Beyond T2 with three-electron density matrices: 1,2,3-triazine (C₃H₃N₃) with C2–H2 at 1.6 Å, (6e, 6o)

The model geometry is planar C2v, with these bond lengths in Å: C1–C2, C1–C3 1.39; C2–N1, C3–N3 1.33; N1–N2, N2–N3 1.29; C1–H1 1.08; C2–H2, C3–H3 1.08. Angles: C3–C1–C2 115°, N1–C2–C1 121°, H2–C2–C1 123°. From there C2–H2 is set to 1.6 Å, the pieces moving rigidly. H is the Coulomb Hamiltonian of 6 electrons in the 6 natural orbitals of a ¹A′ CASSCF/6-31G solution, with 18 inner orbitals (16 a′, 2 a″) kept full. This finite model is defined by its integrals in double precision, and its lower bounds say nothing about the continuum.

Orbitals (Cs labels; main atomic weights):
1 (a′): σ(C1–C2); C1 2p 40%, C2 2p 29%
2 (a″): π(C1–C2); C2 2p 42%, C1 2p 40%
3 (a′): σ(C2–H2); H2 1s 46%, C2 2p 40%
4 (a′): σ*(C2–H2); H2 1s 53%, C2 2p 28%
5 (a″): π*(C1–C2); C2 2p 47%, C1 2p 36%
6 (a′): σ*(C1–C2); C2 2p 30%, C1 2p 29%, C1 2s 20%

The determinant Φ with occupations |222000⟩ lies at −278.3635 hartree. E is H's lowest singlet eigenvalue, in millihartree (mEh) from there, and −E will be called the correlation energy. How much of the gap that the two-electron conditions leave do the four three-electron conditions close, and which of them matter?

Energy bounds are rounded outwards (lower ones down, upper ones up). The gaps and percentages that follow come from the printed numbers.

⟨H⟩ is linear in the one- and two-electron density matrices (the moments), so its minimum under conditions that every state obeys is a lower bound, here certified in interval arithmetic. The minimizing moments are called the optimum. With annihilators a, occupations n = a†a and their total N, ⟨B†B⟩ ≥ 0 for any linear combination B of monomials aa (D), a†a† (Q) or a†a (G). For aaa (T1) or a†aa (T2), the three-electron terms cancel in ⟨B†B + BB†⟩ ≥ 0. The moments are spin-invariant, and obey the sum rules ⟨X(N − 6)⟩ = ⟨XS_z⟩ = 0 for X = 1 or a†a.

Full CI (95 ¹A′ functions) gives a state Ψ with the leading weights |222000⟩ 0.929, |220200⟩ 0.037, |202020⟩ 0.013, |112011⟩ 0.0076, |211110⟩ 0.0039, |022002⟩ 0.0035. Ψ proves E ≤ −84.3505 and is numerically exact, so a lower bound's gap to that is its own slack. With two-electron moments alone:
conditions | E ≥ | gap | gap over −E | seconds
DQG | −89.58 | 5.2295 | 6.2% | 0.08
DQG+T1 | −85.564 | 1.2135 | 1.4% | 0.2
DQG+T1+T2 | −84.571 | 0.2205 | 0.26% | 0.7

T1 and T2 each ask only that a sum of two squares be positive. With three-electron moments as further unknowns, each square can be held positive alone: ⟨B†B⟩ ≥ 0 for B of type aaa (D3) and a†a†a† (Q3), which add up to T1, and a†aa (E3) and a†a†a (F3), which add up to T2. The sum rules, now also with X = a†a†aa, tie the 20 electron triples to the 15 pairs. The unknowns grow from 204 to 1,579, and the new conditions are matrices of these sizes, by spatial symmetry.
operators | a′ | a″
D3, Q3, spin 1/2 | 36 | 34
D3, Q3, spin 3/2 | 8 | 12
E3, F3, spin 1/2 | 112 | 104
E3, F3, spin 3/2 | 44 | 46

Each line below adds some of them to DQG+T1+T2. An eigenvalue is the least value of a condition's mean square over B with coefficients of norm 1, and the last column has those below −10⁻⁵ of the conditions left out, at the optimum found. That optimum is uncertified. Its three-electron moments do not enter ⟨H⟩ and need not be unique, so one violated inequality can sometimes be mended at no cost, even where the whole condition cannot.
added | E ≥ | gap over −E | share of the DQG+T1+T2 gap closed | seconds | eigenvalues
D3 and Q3 | −84.571 | 0.26% | 0% | 6.0 | E3 −0.0017, F3 −0.0019
E3 | −84.3719 | 0.025% | 90% | 5.2 | Q3 −0.00011, F3 −0.00018
F3 | −84.3778 | 0.032% | 88% | 6.8 | D3 −0.00022, E3 −0.00033
E3 and F3 | −84.3545 | 0.0047% | 98% | 9.1 | –
all four | −84.3543 | 0.0045% | 98% | 8.6 | –

With D3 and Q3, the optimum violates F3, for example on orbitals 1 [σ(C1–C2)], 2 [π(C1–C2)], 3 [σ(C2–H2)], 4 [σ*(C2–H2)] and 5 [π*(C1–C2)]. Take B₁ = a†₁↑a†₄↑a₃↓, B₂ = a†₂↑a†₅↑a₁↓ and B₃ = a†₁↑a†₃↑a₄↓.
rounded mean of | Ψ | optimum
B₁†B₁ = (1−n₁↑)n₃↓(1−n₄↑) = n₃↓ − n₁↑n₃↓ − n₃↓n₄↑ + n₁↑n₃↓n₄↑ | 0.00788 | 0.00807
B₂†B₂ = n₁↓(1−n₂↑)(1−n₅↑) | 0.00101 | 0.00107
B₃†B₃ = (1−n₁↑)(1−n₃↑)n₄↓ | 0.00039 | 0.00030
B₁†B₂ = a†₃↓a₄↑a₁↑a†₂↑a†₅↑a₁↓ = a†₂↑a†₃↓a†₅↑a₄↑a₁↓a₁↑ | −0.00038 | −0.00029
B₁†B₃ = −(1−n₁↑)a†₃↑a†₃↓a₄↓a₄↑ | 0.00167 | 0.00154
B₂†B₃ = a†₁↓a₅↑a₂↑a†₁↑a†₃↑a₄↓ = a†₁↑a†₁↓a†₃↑a₅↑a₄↓a₂↑ | −0.00006 | −0.00030
For B = B₁ − B₂ − 5B₃, the last column gives ⟨B†B⟩ = 0.00807 + 0.00107 + 25×0.00030 + 2×0.00029 − 10×0.00154 − 10×0.00030 = −0.00118, against 0.00210 in Ψ. T2 lets this pass, because the optimum's ⟨BB†⟩ is about 22, which makes up for it. Imposing this 3×3 block alone gains next to nothing.

With F3, the optimum violates E3, for example on orbitals 1 [σ(C1–C2)], 2 [π(C1–C2)], 3 [σ(C2–H2)], 4 [σ*(C2–H2)], 5 [π*(C1–C2)] and 6 [σ*(C1–C2)]. Take B₁ = a†₅↓a₃↓a₃↑, B₂ = a†₅↓a₄↓a₄↑, B₃ = a†₅↓a₆↓a₁↑ and B₄ = a†₂↓a₆↓a₆↑.
rounded mean of | Ψ | optimum
B₁†B₁ = n₃↑n₃↓(1−n₅↓) = n₃↑n₃↓ − n₃↑n₃↓n₅↓ | 0.937442 | 0.937394
B₂†B₂ = n₄↑n₄↓(1−n₅↓) | 0.037763 | 0.037749
B₃†B₃ = n₁↑(1−n₅↓)n₆↓ | 0.003471 | 0.003452
B₄†B₄ = (1−n₂↓)n₆↑n₆↓ | 0.000348 | 0.000382
B₁†B₂ = (1−n₅↓)a†₃↑a†₃↓a₄↓a₄↑ | −0.187629 | −0.187662
B₁†B₃ = (1−n₅↓)a†₃↑a†₃↓a₆↓a₁↑ | 0.000011 | 0.000008
B₁†B₄ = a†₃↑a†₃↓a₅↓a†₂↓a₆↓a₆↑ = −a†₂↓a†₃↑a†₃↓a₆↓a₆↑a₅↓ | −0.000153 | −0.000154
B₂†B₃ = (1−n₅↓)a†₄↑a†₄↓a₆↓a₁↑ | −0.000003 | −0.000012
B₂†B₄ = a†₄↑a†₄↓a₅↓a†₂↓a₆↓a₆↑ = −a†₂↓a†₄↑a†₄↓a₆↓a₆↑a₅↓ | 0.000008 | 0.000217
B₃†B₄ = n₆↓a†₁↑a†₂↓a₆↑a₅↓ | 0.000794 | 0.000842
For B = B₁ + 5B₂ + B₃ − 5B₄, the last column gives ⟨B†B⟩ = 0.937394 + 25×0.037749 + 0.003452 + 25×0.000382 − 10×0.187662 + 2×0.000008 + 10×0.000154 − 10×0.000012 − 50×0.000217 − 10×0.000842 = −0.000333, against 0.010580 in Ψ. T2 lets this pass, because the optimum's ⟨BB†⟩ is about 24, which makes up for it. Imposing this 4×4 block alone gains next to nothing.

The optima can be compared with Ψ. In this selection, n with no arrow counts both spins, and S is an orbital's spin.
rounded mean of | Ψ | all four | DQG+T1+T2 | DQG
n₁ | 1.981 | 1.981 | 1.981 | 1.979
n₂ | 1.958 | 1.958 | 1.957 | 1.950
n₃ | 1.917 | 1.917 | 1.916 | 1.914
n₄ | 0.083 | 0.083 | 0.084 | 0.086
n₅ | 0.043 | 0.043 | 0.043 | 0.050
n₆ | 0.019 | 0.019 | 0.019 | 0.020
a†₄↑a†₄↓a₃↓a₃↑ | −0.191 | −0.191 | −0.191 | −0.196
a†₅↑a†₅↓a₂↓a₂↑ | −0.118 | −0.118 | −0.118 | −0.125
a†₆↑a†₆↓a₁↓a₁↑ | −0.061 | −0.061 | −0.062 | −0.066
S₂·S₅ | −0.006 | −0.006 | −0.006 | −0.006
S₁·S₆ | −0.005 | −0.005 | −0.005 | −0.006

So −84.3543 ≤ E ≤ −84.3505. The three-electron conditions divide the gap by about 0.2205/0.0038 = 58, for 12 times the run time.